Lehmann's bounds on two ¹A₁ levels of LiHe₂⁵⁺ (isosceles triangle with apex angle 30°, R = 1 bohr)

Two electrons move in the continuum around fixed nuclei: He(1) and He(2) are each a distance R from Li, at an angle of 30°, where R = 1. In atomic units Ĥ = h₁ + h₂ + 1/r₁₂, with h = −∇²/2 − 2/r_He(1) − 3/r_Li − 2/r_He(2). Energies omit the nuclear repulsion, 4/0.5176 + 2·6/1 ≈ 19.73. The point group is C2v, with He(1) at (0, 0.26, −0.41), Li at (0, 0, 0.55) and He(2) at (0, −0.26, −0.41). In the sector ¹A₁ (totally symmetric), the levels are E₀ ≤ E₁ ≤ …, with each multiplet counted once. Enclose the lowest few together.

Energy bounds are rounded outwards (lower ones and ρ down, upper ones up), and certified gaps are rounded up. The height above E₀ and its percentage come from the printed bounds.

The states of h below −2.09 are counted by the eigenvalues above 1 of its Birman–Schwinger kernel. Expanding that in 1518 Sturmians, with a bound on the rest, shows that eigenvalue number 14 is at most 0.942, so there are only 13: 6×a₁ + 3×b₂ + 3×b₁ + a₂. Gaussian orbitals |i⟩ approximate those, and 3×a₁ + 2×b₂ + 2×b₁ more allow for correlation. Bounds on their residuals prove h ≥ Σ eᵢ|i⟩⟨i| − 2.09(1 − P), where P projects on all 20. These are the main ones used below, with their radius about the centre of charge, their mean inverse distance from each kind of centre (which shows where they sit) and their e:

orbital | √⟨r²⟩ | ⟨1/r_He(1)⟩ | ⟨1/r_Li⟩ | e
1a₁ | 0.635 | 1.88 | 1.95 | −9.446
2a₁ | 0.783 | 1.65 | 2.31 | −7.298
3a₁ | 1.6 | 0.87 | 0.81 | −3.591
4a₁ | 1.4 | 0.92 | 1.00 | −3.110
5a₁ | 1.9 | 0.70 | 0.81 | −2.810
6a₁ | 1.8 | 0.67 | 0.64 | −2.475

Without repulsion a configuration has its bare energy, the sum of its e. A state with an electron outside P is only known to lie above −9.446 − 2.09 = −11.536, a ceiling on every bound from these orbitals. Bazley's projection restores part of the repulsion: by Cauchy–Schwarz, 1/r₁₂ is at least the operator that is (Q r₁₂ Q)⁻¹ on a set Q of configurations and 0 elsewhere, so that replacement lowers every level.

Alone in Q, a configuration is lifted by 1/⟨r₁₂⟩, which is less than its true ⟨1/r₁₂⟩, while the others stay at their bare energies. The lowest few are:

sector | configuration | bare | ⟨r₁₂⟩ | bare + 1/⟨r₁₂⟩ | ⟨1/r₁₂⟩
¹A₁ | (1a₁)² | −9.446 − 9.446 = −18.892 | 0.8199 | −17.67 | 1.60
¹A₁ | 1a₁ 2a₁ | −9.446 − 7.298 = −16.744 | 0.6989 | −15.31 | 1.92
¹A₁ | (2a₁)² | −7.298 − 7.298 = −14.596 | 0.9820 | −13.58 | 1.47
¹A₁ | 1a₁ 3a₁ | −9.446 − 3.591 = −13.037 | 1.546 | −12.39 | 0.893
¹A₁ | 1a₁ 4a₁ | −9.446 − 3.110 = −12.556 | 1.427 | −11.86 | 0.938
¹A₁ | 1a₁ 5a₁ | −9.446 − 2.810 = −12.256 | 1.852 | −11.72 | 0.723
¹A₁ | 1a₁ 6a₁ | −9.446 − 2.475 = −11.921 | 1.778 | −11.36 | 0.673

That projection supplies a ρ ≤ Eₙ. Take the lowest n Ritz functions ψ of K correlated Gaussians, with upper bounds λ and residuals r = (Ĥ − λ)ψ. If their matrix of (Ĥ − x)(Ĥ − ρ) has k negative eigenvalues, then at least k levels lie between x and ρ, so Eₙ₋ₖ > x. That is Lehmann's bound. Even with half its kinetic energy, h is certified to stay above −13.8. So with T the electrons' kinetic energy and any s > 0, Ĥ + c ≥ (T + s)/2 for c = 27.6 + s/2. Dividing the product by Ĥ + c gives a weighted bound, in which (ρ + c)μ takes the place of ‖r‖² when x is near λ, for a certified μ ≥ 2⟨r|(T + s)⁻¹|r⟩. For comparison, "one by one" estimates the gap from applying that to single functions from the top down, each taking as its ρ the better of the result for the level above and Bazley's bound on it.

¹A₁ has 9·10/2 (a₁⊗a₁) + 5·6/2 (b₂⊗b₂) + 5·6/2 (b₁⊗b₁) + 1·2/2 (a₂⊗a₂) = 76 configurations. With Q made from the lowest orbitals:

orbitals | size of Q | E₀ ≥ | E₁ ≥ | E₂ ≥
1 | 1 | −17.673 | −16.744 | −14.596
2 | 3 | −17.616 | −15.310 | −13.485
3 | 4 | −17.605 | −15.308 | −13.483
4 | 5 | −17.599 | −15.308 | −13.482
6 | 12 | −17.568 | −15.284 | −13.451
9 | 21 | −17.562 | −15.244 | −13.428
13 | 34 | −17.557 | −15.243 | −13.427
16 | 53 | −17.509 | −15.192 | −13.362
20 | 76 | −17.473 | −15.096 | −13.306

Take n = 2, ρ = −13.306, s = 5 and c = 30.1. In brackets is each Ritz value's gap to its weighted lower bound, with both rounded outwards:

K | λ₀ | λ₁ | seconds
8 | −17.300 (0.857) | −14.829 (2.294) | 0.6
16 | −17.374 (0.231) | −14.912 (0.762) | 1.3
32 | −17.393 (0.041) | −14.940 (0.156) | 2.6
64 | −17.3967 (0.0065) | −14.947 (0.021) | 7.5
128 | −17.39729 (0.00066) | −14.9480 (0.0024) | 24
256 | −17.397351 (0.000065) | −14.94814 (0.00025) | 85

At K = 256, the certified gaps compare with the estimates from the matrix's diagonal alone:

level | ‖r‖²/(ρ − λ) | unweighted gap | μ(ρ + c)/(ρ − λ) | weighted gap | one by one
E₀ | 0.579/4.091351 ≈ 0.14 | 0.15 | 1.55×10⁻⁵·16.794/4.091351 ≈ 6.4×10⁻⁵ | 0.000065 | 9.6×10⁻⁵
E₁ | 0.608/1.64214 ≈ 0.37 | 0.37 | 2.42×10⁻⁵·16.794/1.64214 ≈ 0.00025 | 0.00025 | 0.00025

level | leading configurations (uncertified) | best enclosure | height above E₀
E₀ | (1a₁)² 98% | [−17.397416, −17.397351] | —
E₁ | 1a₁ 2a₁ 97% | [−14.94839, −14.94814] | [2.448961, 2.449276] (±0.0064%)